A sum of squares for free fermions on a graph of seven sites and ten bonds

The c are fermion operators, and n = c†c. There are N particles. Enclose the lowest eigenvalue E₀ of
  H = −2n₄ − 2n₇ − (2c†₁c₂ + 2c†₂c₃ + 2c†₂c₄ + 2c†₂c₅ + c†₂c₆ + 2c†₃c₄ + 2c†₃c₆ + 2c†₄c₅ + 2c†₅c₆ + c†₆c₇ + h.c.); N = 2

Bounds are rounded outwards (lower ones down, upper ones up). Unless stated otherwise, percentages come from the rounded numbers as printed.

The aim is to write the energy as a constant plus squares A†A, whose means cannot be negative. H is unchanged by complex conjugation and the site permutation (3 5). Average the ground state over the group that these generate, and write ≃ between operators that then have equal means. Then H ≃ −2n₄ − 2n₇ − 4c†₁c₂ − 8c†₂c₃ − 4c†₂c₄ − 2c†₂c₆ − 8c†₃c₄ − 8c†₃c₆ − 2c†₆c₇. Take
  A₁ = 3c₂ − 5c₃ + 4c₄ − 8c₅ + 4c₆
    A₁†A₁ = 9n₂ + 25n₃ + 16n₄ + 64n₅ + 16n₆ − (15c†₂c₃ − 12c†₂c₄ + 24c†₂c₅ − 12c†₂c₆ + 20c†₃c₄ − 40c†₃c₅ + 20c†₃c₆ + 32c†₄c₅ − 16c†₄c₆ + 32c†₅c₆ + h.c.) ≃ 9n₂ + 89n₃ + 16n₄ + 16n₆ − 78c†₂c₃ + 24c†₂c₄ + 24c†₂c₆ − 104c†₃c₄ + 80c†₃c₅ − 104c†₃c₆ + 32c†₄c₆
  A₂ = 6c₁ − 8c₂ + 4c₄ + 5c₆ − c₇
    A₂†A₂ = 36n₁ + 64n₂ + 16n₄ + 25n₆ + n₇ − (48c†₁c₂ − 24c†₁c₄ − 30c†₁c₆ + 6c†₁c₇ + 32c†₂c₄ + 40c†₂c₆ − 8c†₂c₇ − 20c†₄c₆ + 4c†₄c₇ + 5c†₆c₇ + h.c.) ≃ 36n₁ + 64n₂ + 16n₄ + 25n₆ + n₇ − 96c†₁c₂ + 48c†₁c₄ + 60c†₁c₆ − 12c†₁c₇ − 64c†₂c₄ − 80c†₂c₆ + 16c†₂c₇ + 40c†₄c₆ − 8c†₄c₇ − 10c†₆c₇
  A₃ = 2c₁ − 2c₂ + 5c₃ − 3c₆ + c₇
    A₃†A₃ = 4n₁ + 4n₂ + 25n₃ + 9n₆ + n₇ − (4c†₁c₂ − 10c†₁c₃ + 6c†₁c₆ − 2c†₁c₇ + 10c†₂c₃ − 6c†₂c₆ + 2c†₂c₇ + 15c†₃c₆ − 5c†₃c₇ + 3c†₆c₇ + h.c.) ≃ 4n₁ + 4n₂ + 25n₃ + 9n₆ + n₇ − 8c†₁c₂ + 20c†₁c₃ − 12c†₁c₆ + 4c†₁c₇ − 20c†₂c₃ + 12c†₂c₆ − 4c†₂c₇ − 30c†₃c₆ + 10c†₃c₇ − 6c†₆c₇
  A₄ = c†₃ + c†₅ + 4c†₆ + 6c†₇
    A₄†A₄ = 54 − n₃ − n₅ − 16n₆ − 36n₇ − (c†₃c₅ + 4c†₃c₆ + 6c†₃c₇ + 4c†₅c₆ + 6c†₅c₇ + 24c†₆c₇ + h.c.) ≃ 54 − 2n₃ − 16n₆ − 36n₇ − 2c†₃c₅ − 16c†₃c₆ − 24c†₃c₇ − 48c†₆c₇
  A₅ = 2c†₁ + 5c†₂ + 5c†₃ + 6c†₄ + 4c†₅ + 3c†₆
    A₅†A₅ = 115 − 4n₁ − 25n₂ − 25n₃ − 36n₄ − 16n₅ − 9n₆ − (10c†₁c₂ + 10c†₁c₃ + 12c†₁c₄ + 8c†₁c₅ + 6c†₁c₆ + 25c†₂c₃ + 30c†₂c₄ + 20c†₂c₅ + 15c†₂c₆ + 30c†₃c₄ + 20c†₃c₅ + 15c†₃c₆ + 24c†₄c₅ + 18c†₄c₆ + 12c†₅c₆ + h.c.) ≃ 115 − 4n₁ − 25n₂ − 41n₃ − 36n₄ − 9n₆ − 20c†₁c₂ − 36c†₁c₃ − 24c†₁c₄ − 12c†₁c₆ − 90c†₂c₃ − 60c†₂c₄ − 30c†₂c₆ − 108c†₃c₄ − 40c†₃c₅ − 54c†₃c₆ − 36c†₄c₆
  (Σn − 2) ≃ −2 + n₁ + n₂ + 2n₃ + n₄ + n₆ + n₇, whose mean is 0
Let W = A₁†A₁ + A₂†A₂ + 3A₃†A₃ + A₄†A₄ + 2A₅†A₅ − 40(Σn − 2), and compare it with the energy term by term:
operator | coefficient in W | in 40H
c†₁c₂ | −96 + 3·(−8) + 2·(−20) = −160 | −160
c†₂c₃ | −78 + 3·(−20) + 2·(−90) = −318 | −320
c†₂c₄ | 24 − 64 + 2·(−60) = −160 | −160
c†₂c₆ | 24 − 80 + 3·12 + 2·(−30) = −80 | −80
c†₃c₄ | −104 + 2·(−108) = −320 | −320
c†₃c₆ | −104 + 3·(−30) − 16 + 2·(−54) = −318 | −320
c†₆c₇ | −10 + 3·(−6) − 48 = −76 | −80
n₄ | 16 + 16 + 2·(−36) − 40 = −80 | −80
n₇ | 1 + 3 − 36 − 40 = −72 | −80
n₂ | 9 + 64 + 3·4 + 2·(−25) − 40 = −5 | 0
n₃ | 89 + 3·25 − 2 + 2·(−41) − 40·2 = 0 | 0
c†₃c₅ | 80 − 2 + 2·(−40) = −2 | 0
c†₄c₆ | 32 + 40 + 2·(−36) = 0 | 0
n₆ | 16 + 25 + 3·9 − 16 + 2·(−9) − 40 = −6 | 0
n₁ | 36 + 3·4 + 2·(−4) − 40 = 0 | 0
c†₁c₄ | 48 + 2·(−24) = 0 | 0
c†₁c₆ | 60 + 3·(−12) + 2·(−12) = 0 | 0
c†₁c₇ | −12 + 3·4 = 0 | 0
c†₂c₇ | 16 + 3·(−4) = 4 | 0
c†₄c₇ | −8 | 0
c†₁c₃ | 3·20 + 2·(−36) = −12 | 0
c†₃c₇ | 3·10 − 24 = 6 | 0
1 | 54 + 2·115 − 40·(−2) = 364 | 0
So 40H ≃ W − 364 + 5n₂ + 6n₆ − 8n₇ + 12c†₁c₃ − 2c†₂c₃ − 4c†₂c₇ + 2c†₃c₅ − 2c†₃c₆ − 6c†₃c₇ + 8c†₄c₇ − 4c†₆c₇. As ⟨W⟩ ≥ 0 and products of n's have means in [0, 1] and the other terms in [−½, ½], E₀ ≥ (−364 − 8 − 6 − 1 − 2 − 1 − 1 − 3 − 4 − 2)/40 = −49/5 = −9.8.

For an upper bound, fill the orthogonal orbitals (0, 1, 1, 1, 1, 2, 2) and (−1, −2, −1, −2, −1, 0, 3). Then γᵢⱼ = ⟨c†ᵢcⱼ⟩ is the sum of vᵢvⱼ/|v|² over the orbitals v, so γ₁₁ = 1/20, γ₂₂ = γ₄₄ = γ₂₄ = 17/60, γ₃₃ = γ₅₅ = 2/15, γ₆₆ = γ₆₇ = 1/3, γ₇₇ = 47/60, γ₁₂ = 1/10, γ₂₃ = γ₂₅ = γ₃₄ = γ₄₅ = 11/60, γ₂₆ = γ₃₆ = γ₅₆ = 1/6. This gives −4·(1/10) − 16·(11/60) − 4·(17/60) − 10·(1/6) − 2·(1/3) = −34/5 from the hopping and −2·(17/60) − 2·(47/60) = −32/15 from the site terms. So ⟨H⟩ = −134/15 ≤ −8.9333.

Hence −9.8 ≤ E₀ ≤ −8.9333, a gap of 13% of the energy that the trial state gains by hopping (6.8). Numerically (uncertified) E₀ ≈ −9.1575, so the lower bound has 74% of the slack. Of the unrounded lower bound's slack in the ground state, in shares rounded to add up, the squares in turn hold under 1%, 2%, 2%, 4%, 7%, and the leftover terms 85%.